Extended Bose–Hubbard model on the breathing pyrochlore lattice at fixed chemical potential: moment bootstrap

Each site of the infinite breathing pyrochlore lattice (up and down tetrahedra share corners) holds any number of bosons, n = b†b. A site has 3 up bonds and 3 down bonds.
H = −Σ_up (b_i†b_j + h.c.) − 3 Σ_down (b_i†b_j + h.c.) + 3 Σ_up n_i n_j + 9 Σ_down n_i n_j + 30 Σ n_i(n_i − 1) − 52 Σ n_i.
Bound e, the lowest energy per site over all particle numbers.

Bounds and proved ranges are rounded outwards (lower ends down, upper ends up). Gaps come from the rounded bounds.

For a first lower bound, dropping (b_i − b_j)†(b_i − b_j) ≥ 0 and n_i n_j ≥ 0 from every bond leaves 30n(n − 1) − 64n on each site. For n = 0, 1, 2, … this convex function starts 0, −64, −68, −12, 104, so e ≥ −68.

Trial states give the upper bounds −34.35 from a mean-field product with ⟨n⟩ = 0.96 and |⟨b⟩| = 0.50; −35.47 from a product of clusters of 4 sites.

The bootstrap works with the moments of a large periodic lattice's ground state, which stays a ground state when averaged over the space group, complex conjugation and the global phase. Let 1 be a neighbour of site 0 across an up bond and 2 be a neighbour across a down bond, and average over the choices. Then
e = −52⟨n⟩ + 30⟨b†²b²⟩ − 3⟨b₀†b₁⟩ − 9⟨b₀†b₂⟩ + (9/2)⟨n₀n₁⟩ + (27/2)⟨n₀n₂⟩.
Minimizing this under constraints that the ground state obeys gives a lower bound. For any operators O, the matrix ⟨O†O′⟩ is positive (positivity), and ⟨[H, O]⟩ = 0 (stationarity). As no O can lower the energy, the matrix G(O, O′) = ½⟨O†[H, O′] + O′†[H, O]⟩ is positive too (stability). For example,
G(b, b) = 52⟨n⟩ − 60⟨b†²b²⟩ + 3⟨b₀†b₁⟩ + 9⟨b₀†b₂⟩ − 9⟨n₀n₁⟩ − 27⟨n₀n₂⟩
G(b†, b†) = −52 + 104⟨n⟩ + 60⟨b†²b²⟩ − 3⟨b₀†b₁⟩ − 9⟨b₀†b₂⟩ + 9⟨n₀n₁⟩ + 27⟨n₀n₂⟩
G(n, n) = 3⟨b₀†b₁⟩ + 9⟨b₀†b₂⟩
G(b², b²) = 44⟨b†²b²⟩ − 120⟨b†³b³⟩ + 6⟨b₀†²b₀b₁⟩ + 18⟨b₀†²b₀b₂⟩ − 18⟨b₀†²b₁†b₀²b₁⟩ − 54⟨b₀†²b₂†b₀²b₂⟩
G(b†b², b†b²) = −8⟨b†²b²⟩ − 128⟨b†³b³⟩ − 60⟨b†⁴b⁴⟩ + 6⟨b₀†²b₀b₁⟩ + 18⟨b₀†²b₀b₂⟩ − 9⟨b₀†²b₁†b₀²b₁⟩ − 27⟨b₀†²b₂†b₀²b₂⟩ + 3⟨b₀†³b₀²b₁⟩ + 9⟨b₀†³b₀²b₂⟩ − 9⟨b₀†³b₁†b₀³b₁⟩ − 27⟨b₀†³b₂†b₀³b₂⟩
G(b†², b†²) = −88 + 688⟨n⟩ + 676⟨b†²b²⟩ + 120⟨b†³b³⟩ − 12⟨b₀†b₁⟩ − 36⟨b₀†b₂⟩ + 72⟨n₀n₁⟩ + 216⟨n₀n₂⟩ − 6⟨b₀†²b₀b₁⟩ − 18⟨b₀†²b₀b₂⟩ + 18⟨b₀†²b₁†b₀²b₁⟩ + 54⟨b₀†²b₂†b₀²b₂⟩
G(b, b†b²) = −8⟨b†²b²⟩ − 60⟨b†³b³⟩ + 3⟨b₀†²b₀b₁⟩ + 9⟨b₀†²b₀b₂⟩ − 9⟨b₀†²b₁†b₀²b₁⟩ − 27⟨b₀†²b₂†b₀²b₂⟩

The first rung is positivity for the operators 1, b₀², b₀³, and b, b† and n on site 0 and its 6 neighbours. Later rungs add stationarity and stability, which grow with the moments in use, and these groups of operators with their adjoints (not counting any that the first rung has):
hops (12 operators): b_i†b_j, n_j on bonds at site 0
far (36 operators): b within two steps
cubics (62 operators): b_i, n_i b_i, n_i b_j, b_i†b_j² on the hops' bonds
pairs (25 operators): b_i², b_i b_j there
quartics (37 operators): b_i†²b_i², b_i†²b_i b_j, n_i n_j there
integers: ⟨O†(n₀ − m)(n₀ − m − 1)O′⟩ is positive, for m = 0…3 and O of degree 2 or less
Each dual certificate is checked in interval arithmetic. Its residual is controlled by a priori bounds ⟨b†ᵏbᵏ⟩ ≤ 2.1, 2.3, 1.5, 0.58, … for k = 1, 2, …, which follow from G(bᵏ, bᵏ) ≥ 0.

Each row keeps the earlier constraints. Where there was a choice, the first column shows the gap that each candidate would leave, and the best was taken. Gaps to −35.47 are relative to the size of the best trial state's hopping energy, which is 3.56.
gap if added | added | moments | largest matrix | e ≥ | gap | seconds (other candidates excluded)
– | first rung | 11 | 8 | −46.01 | 296% | 0.03
– | stationarity and stability | 48 | 8 | −46.01 | 296% | 0.03
hops 64%, far 296%, cubics 46%, pairs 296%, quartics 296%, integers 200% | cubics | 126 | 38 | −37.11 | 46% | 0.1
hops 33%, far 42%, pairs 41%, quartics 35%, integers 46% | hops | 236 | 38 | −36.64 | 33% | 0.2
far 30%, pairs 29%, quartics 27%, integers 27% | quartics | 1266 | 57 | −36.42 | 27% | 5
far 21%, pairs 23%, integers 22% | far | 2334 | 57 | −36.22 | 21% | 26
pairs 18%, integers 17% | integers | 2334 | 57 | −36.06 | 17% | 25
– | pairs | 2340 | 57 | −36.06 | 17% | 28
The last rung has 132 stationarity equations. Its gap is 40% without stability, 24% without cubics, 22% without far, 22% without quartics, 21% without hops, 18% without integers and still 17% without pairs or without stationarity.

Some optimal moments of the first and last rungs follow. They are uncertified, and quantities at an optimum use their unrounded values. Extremizing a moment on the last rung, with the energy held below the best trial state's, proves a range for it. A dash marks a first-rung moment that isn't in e, or a range that wasn't calculated.
moment | first rung | last rung | proved range
⟨n⟩ | 1.00 | 0.96 | 0.87 to 1.04
⟨b†²b²⟩ | 0.00 | 0.10 | 0.05 to 0.18
⟨b₀†b₁⟩ | 1.00 | 0.30 | 0.0004 to 0.49
⟨b₀†b₂⟩ | 1.000 | 0.462 | –
⟨n₀n₁⟩ | 1.000 | 0.914 | –
⟨b†³b³⟩ | – | 0.003 | –
At the last optimum, G(b, b†b²)² ≤ G(b, b) G(b†b², b†b²) reads 0.994² ≤ 17.0 × 1.38. The bounds leave open whether the density is exactly 1. In all, −36.06 ≤ e ≤ −35.47. Fitted to the last rung's moments, the operator A ≈ b₀ + 3.62n₀b₀ − 0.17 Σ_up b_j − 0.55 Σ_down b_j + 0.024n₀ Σ_up b_j + 0.15n₀ Σ_down b_j + 0.2 Σ_up n_j b_j − 0.85 Σ_down n_j b_j has ⟨A†A⟩ = 0.014 before rounding, against 0.96 for its first term alone, so its square is a nearly tight constraint.

With stationarity, stability, cubics, hops and quartics added, at other chemical potentials:
coefficient of Σ n | e ≥ | trial state's e | ⟨n⟩
−22 | −12.18 | −11.48 | 0.48 to 0.73
−37 | −22.96 | −22.01 | 0.67 to 0.94
−67 | −51.29 | −50.47 | 0.94 to 1.16
−82 | −67.96 | −66.81 | 1.05 to 1.35